Bounds on the magnetization curve of the spin-1/2 Heisenberg antiferromagnet on the square-kagome lattice with centred squares, J = (1, 1, 1)

Spins 1/2 sit on the infinite square-kagome lattice with centred squares. Its 2D cell has seven sites (A1 to A4, B1, B2, C), and B1(0,−1) is B1 shifted by (0,−1) cells. Each cell's 16 bonds form three symmetry classes:
class 1, J₁ = 1: A1–B1, A1–B2, A2–B1(0,−1), A2–B2(1,0), A3–B1(0,−1), A3–B2, A4–B1, A4–B2(1,0) (making a connected net)
class 2, J₂ = 1: A1–A3, A1–A4, A2–A3, A2–A4 (making squares)
class 3, J₃ = 1: A1–C, A2–C, A3–C, A4–C (spokes, making four-arm stars)
H = Σ J Sᵢ·Sⱼ − h Σ Sᶻᵢ counts each bond once, with ħ = 1. Bound the ground-state energy per site e at every h ≥ 0, and the field h* at which all spins become polarized.

Decimal bounds and ranges are rounded outwards (lower ends down, upper ends up), the cone's coefficient of sin²θ up and its highest h down. Gaps and the trial energy's size come from the rounded bounds.

Let c₁, c₂, c₃ be the mean of ⟨S·S⟩ over each class, and m that of ⟨Sᶻ⟩, which by site letter is m = (4/7)m(A) + (2/7)m(B) + (1/7)m(C). Then e = (8/7)c₁ + (4/7)c₂ + (4/7)c₃ − hm. A piece with total spin T has Tᶻ ≤ T, so any rising line under its levels, plotted against T, is an operator inequality in Tᶻ. Averaged over the piece's symmetry copies, it holds for these means in any state. S₁, S₂, … are a piece's spins as listed, and a sum of spins shares its letter with its quantum number.

The bond A1–B1 has levels −3/4, 1/4 at T = 0, 1, so c₁ ≥ max[−3/4, m(A) + m(B) − 3/4].
The bond A1–A3 likewise gives c₂ ≥ max[−3/4, 2m(A) − 3/4].
The bond A1–C likewise gives c₃ ≥ max[−3/4, m(A) + m(C) − 3/4].
(a) On the triangle {A1, A3, B2}, T = S₁+S₂+S₃ gives S₁·S₂ + S₁·S₃ + S₂·S₃ = (1/2)T(T+1) − 9/8. Its lowest level for each T is −3/4, 3/4 at T = 1/2, 3/2, and Tᶻ averages to 2m(A) + m(B). So
  2c₁ + c₂ ≥ max[−3/4, 3m(A) + (3/2)m(B) − 3/2].
(b) The triangle {A1, A4, C} has the levels of (a), and Tᶻ averages to 2m(A) + m(C). So
  c₂ + 2c₃ ≥ max[−3/4, 3m(A) + (3/2)m(C) − 3/2].
(c) On the three-arm star {A1, B1, B2, C}, K = S₂+S₃+S₄ and T = S₁+K give S₁·K = (1/2)T(T+1) − (1/2)K(K+1) − 3/8. Its lowest level for each T is −3/4, −5/4, 3/4 at T = 0, 1, 2, and Tᶻ averages to m(A) + 2m(B) + m(C). So
  2c₁ + c₃ ≥ max[−5/4, 2m(A) + 4m(B) + 2m(C) − 13/4].
(d) On the bow tie {B1, A1, A4, A2(0,1), A3(0,1)}, K = S₂+S₃, L = S₄+S₅, M = K+L and T = S₁+M give 2S₁·M + S₄·S₅ + S₂·S₃ = T(T+1) − M(M+1) + (1/2)L(L+1) + (1/2)K(K+1) − 9/4. Its lowest level for each T is −5/2, −5/2, 5/2 at T = 1/2, 3/2, 5/2, and Tᶻ averages to 4m(A) + m(B). So
  8c₁ + 2c₂ ≥ max[−5/2, 20m(A) + 5m(B) − 10].

Minimizing e under these, with c₁ ≤ 1/4, c₂ ≤ 1/4, c₃ ≤ 1/4, |m(A)| ≤ 1/2, |m(B)| ≤ 1/2 and |m(C)| ≤ 1/2, gives a broken line:
h | optimal c₁, c₂, c₃ | optimal m(A), m(B), m(C) | e ≥
0 to 84/23 | −2/7, −3/28, −9/28 | 1/12, 8/21, 1/3 | −4/7 − (10/49)h
84/23 to 58/15 | −43/148, −13/148, −43/148 | 7/74, 27/74, 27/74 | −142/259 − (109/518)h
above 58/15 | 1/4, 1/4, 1/4 | 1/2, 1/2, 1/2 | 4/7 − (1/2)h
As e is concave in h, and its slope is at least −1/2, only the corners need proof, each by a positive combination of the inequalities:
  h = 0: e = (2/7)(c₂ + 2c₃) + (2/7)(4c₁ + c₂) ≥ −3/14 − 5/14 = −4/7
  h = 84/23: e = (48/161)(c₁ − m(A) − m(B)) + (24/161)(4c₁ + 2c₂ − 6m(A) − 3m(B)) + (20/161)(2c₂ + 4c₃ − 6m(A) − 3m(C)) + (12/161)(2c₁ + c₃ − 2m(A) − 4m(B) − 2m(C)) + (4/161)(4c₁ + c₂) ≥ −36/161 − 72/161 − 60/161 − 39/161 − 5/161 = −212/161
  h = 58/15: e = (8/35)(c₁ − m(A) − m(B)) + (4/35)(c₃ − m(A) − m(C)) + (4/21)(4c₁ + 2c₂ − 6m(A) − 3m(B)) + (2/21)(2c₂ + 4c₃ − 6m(A) − 3m(C)) + (8/105)(2c₁ + c₃ − 2m(A) − 4m(B) − 2m(C)) ≥ −6/35 − 3/35 − 4/7 − 2/7 − 26/105 = −143/105

Trial states give upper bounds. In the cone state the spins have azimuth 0° at A1, 0° at A2, 90° at A3, 90° at A4, 225° at B1, 225° at B2, 225° at C in every cell, and one polar angle θ. So e ≤ −0.303 sin²θ + (4/7) cos²θ − (1/2)h cos θ, which is least at cos θ ≈ 0.2859 h, up to 1.
State 1 has each class-2 square at its lowest level with T = Tᶻ = 1, shared equally by its sites, and the other spins down: c₁ = −1/8, c₂ = −1/4, c₃ = −1/8 and m = −1/14, so e ≤ −5/14 + (1/14)h.
State 2 has each class-2 square at its lowest level with T = Tᶻ = 0, and the other spins up: c₁ = 0, c₂ = −1/2, c₃ = 0 and m = 3/14, so e ≤ −2/7 − (3/14)h.
State 3 has each class-2 square at its lowest level with T = Tᶻ = 1, shared equally by its sites, and the other spins up: c₁ = 1/8, c₂ = −1/4, c₃ = 1/8 and m = 5/14, so e ≤ 1/14 − (5/14)h.
State 4 has all spins up: c₁ = 1/4, c₂ = 1/4, c₃ = 1/4 and m = 1/2, so e ≤ 4/7 − (1/2)h.

The pieces are added one at a time below. Gaps are relative to 0.357, the size of the trial energy at h = 0. The last column is what the inequalities allow once e is at most the trial energy, before that is rounded.
h | e ≥ from bonds | with (a) | with (b) | with (c) | with (d) | e ≤ | gap | m over its saturated value
0 | −1.715 | −0.858 | −0.715 | −0.667 | −0.572 | −0.357 (state 1) | 60% | ≤ 0.52
1 | −1.715 | −1.000 | −0.858 | −0.834 | −0.776 | −0.500 (state 2) | 77% | ≤ 0.61
2 | −1.715 | −1.143 | −1.000 | −1.000 | −0.980 | −0.714 (state 2) | 75% | 0.14 to 0.70
3 | −1.715 | −1.286 | −1.215 | −1.194 | −1.184 | −1.000 (state 3) | 52% | 0.28 to 0.84

Above h = 58/15 the lower bound equals the polarized state's energy, so h* ≤ 58/15. The cone is lower than that state up to h = 3.497. Small tilts εu, with u = −1, −1, 1, 1, 0, 0, 0 on A1, A2, A3, A4, B1, B2, C and reversed with each step along the first axis, do better. As Σ(uᵢ − uⱼ)² is 8, 16 and 4 by class, they change a cell's energy by ε²/2 times hΣSᵢuᵢ² − ΣJSᵢSⱼ(uᵢ − uⱼ)² = 2h − 7, which is negative for h < 7/2. So 3.500 ≤ h* ≤ 3.867.